Casimir bounds for Fe₆ as a 6-site fragment of the face-centred cubic lattice

All 6 sites are Fe³⁺ (s = 5/2). H = Σ J Sᵢ·Sⱼ over 9 bonds (model values, cm⁻¹):
J = 60 on 1–2, 1–3, 2–4, 2–6, 3–4, 3–5, 3–6
J = 20 on 1–6, 4–6
Bound E₀, the lowest of its 46,656 energies, by splitting H into solvable pieces.

Bounds are rounded outwards (lower ones down, upper ones up). Gaps, the slack and its shares come from the printed numbers.

If H is a sum of pieces, E₀ is at least the sum of their lowest eigenvalues. S(A) sums the spins on the sites A, so S(A)² = Σ s(s+1) + 2Σ Sᵢ·Sⱼ. Two such spins of sizes a and b, coupled to c (written a ⊗ b → c), have S(A)·S(B) = [c(c+1) − a(a+1) − b(b+1)]/2. Images are under (1 4).

Minimizing each bond, E₀ ≥ −7×60×(5/2)×(5/2 + 1) − 2×20×(5/2)×(5/2 + 1) = −4025. That would need S₃·S(1,4,5,6) = −4×8.75 = −35, below its minimum −27.5.

A star is a site with some of its neighbours. A linear program shares the couplings among stars:
  60 S₃·S(1,4,5,6) ≥ −60×(5/2)×(10 + 1) = −1650
  60 S₂·S(1,4,6) ≥ −60×(5/2)×(15/2 + 1) = −1275
  20 S₆·S(1,4) ≥ −20×(5/2)×(5 + 1) = −300
So E₀ ≥ −1650 − 1275 − 300 = −3225. No weights do better: ⟨Sᵢ·Sⱼ⟩ = −7.5 on 1–2, 1–6, 2–4, 4–6; −6.25 on 1–3, 2–6, 3–4, 3–6; −8.75 on 3–5 obeys all such inequalities at this energy. But it makes S(1,2,6)² = 26.25 + 2×(−2×7.5 − 6.25) = −16.25, below its minimum 0.75.

Adding triangles:
  60 S₃·S(1,4,5,6) ≥ −60×(5/2)×(10 + 1) = −1650
  20 S₂·S(1,4,6) ≥ −20×(5/2)×(15/2 + 1) = −425
  10 S(1,2,6)² ≥ 10×(1/2)×(3/2) = 7.5; likewise S(2,4,6)²
  20 S₂·S(1,4) ≥ −20×(5/2)×(5 + 1) = −300
Pairs in several pieces get their full J: 3×20 = 60 on 1–2, 2–6 (and pairs equivalent by symmetry). Subtract the squares' s(s+1) terms, 60×8.75 = 525. So E₀ ≥ −1650 − 425 + 2×7.5 − 300 − 525 = −2885. Bicliques such as S(1,4)·S(2,3,6) gain nothing.

S(A)², S(B)² and S(A)·S(B) commute, so mixed pieces are solvable too, bonded or not:
  60 S₃·S(1,4,5,6) ≥ −60×(5/2)×(10 + 1) = −1650
  60 S₂·S(1,4,6) + 10 S(1,4,6)² is least at 5/2 ⊗ 15/2 → 5: 60×(−21.25) + 10×63.75 = −637.5
  −20 S₁·S₄ ≥ −20×(5/2)×(5/2) = −125
Pairs in several pieces get their full J: 20 − 20 = 0 on 1–4. Subtract the squares' s(s+1) terms, 30×8.75 = 262.5. So E₀ ≥ −1650 − 637.5 − 125 − 262.5 = −2675.

Any state's mean energy bounds E₀ from above. A collinear state with 2, 3 down frustrates 1–6, 4–6 and gives −7×375 + 2×125 = −2375. In a coupled state Sᵢ acts as gᵢS(A) (projection theorem), with g = 1 at first. Joining A to B adds the energy K times the product S(A)·S(B), where K = Σ J gᵢgⱼ over the bonds between them:
  Align S(1,4,6) to 15/2: g = 1/3, inner bonds 2×20×6.25 = 250.
  S(1,4,6) with S₂, 15/2 ⊗ 5/2 → 5: product (30 − 63.75 − 8.75)/2 = −21.25, K = 3×60×(1/3) = 60, energy −1275; g scales by (63.75 − 21.25)/30 = 17/12 and −5/12.
  S(1,2,4,6) with S₅, 5 ⊗ 5/2 → 15/2: product (63.75 − 30 − 8.75)/2 = 12.5, K = 0, energy 0; g scales by (30 + 12.5)/63.75 = 2/3 and 1/3.
  S(1,2,4,5,6) with S₃, 15/2 ⊗ 5/2 → 5: product (30 − 63.75 − 8.75)/2 = −21.25, K = 3×60×(17/54) + 60×(1/3) = 230/3, energy −9775/6.
So E₀ ≤ 250 − 1275 − 9775/6 = −15925/6, with S = 5.

method | certified E₀ | relative gap to −2663.28
9 bonds | ≥ −4025.0 | 51%
+ 34 stars | ≥ −3225.0 | 21%
+ 4 triangles | ≥ −2885.0 | 8.3%
+ 7 bicliques | ≥ −2885.0 | 8.3%
3 pieces as above | ≥ −2675.0 | 0.44%
SDP, ⟨O†O⟩ ≥ 0 for O linear in the spins (11 moments, <0.1 s) | ≥ −3325.1 | 25%
SDP, O quadratic (87 moments, <0.1 s) | ≥ −2663.49 | 0.0079%
collinear | ≤ −2375.0 | 11%
coupled | ≤ −2654.1 | 0.34%
diagonalization (blocks ≤ 609, 0.4 s) | −2663.29 to −2663.28 | 0

Uncertified ⟨Sᵢ·Sⱼ⟩, averaged over images, in the ground state (coupled state in brackets): −7.06 (−7.08) on 1–2, −6.84 (−6.69) on 1–3, 6.25 (6.25) on 1–6, −7.06 (−7.08) on 2–6, −6.85 (−7.08) on 3–5, −6.84 (−6.69) on 3–6. The last split's slack, −2663.28 + 2675 = 11.72, divides among its pieces by how far their means in that state (from unrounded correlations) exceed their minima:
piece | mean | minimum | share with images
60 S₃·S(1,4,5,6) | −1642.0 | −1650 | 68%
60 S₂·S(1,4,6) + 10 S(1,4,6)² | −633.77 | −637.5 | 32%
−20 S₁·S₄ | −125 | −125 | 0%

Diagonalization finds S = 5 for the ground state. It puts other total spins, led by 4, above −2510.1, so at least 153.18 cm⁻¹ higher.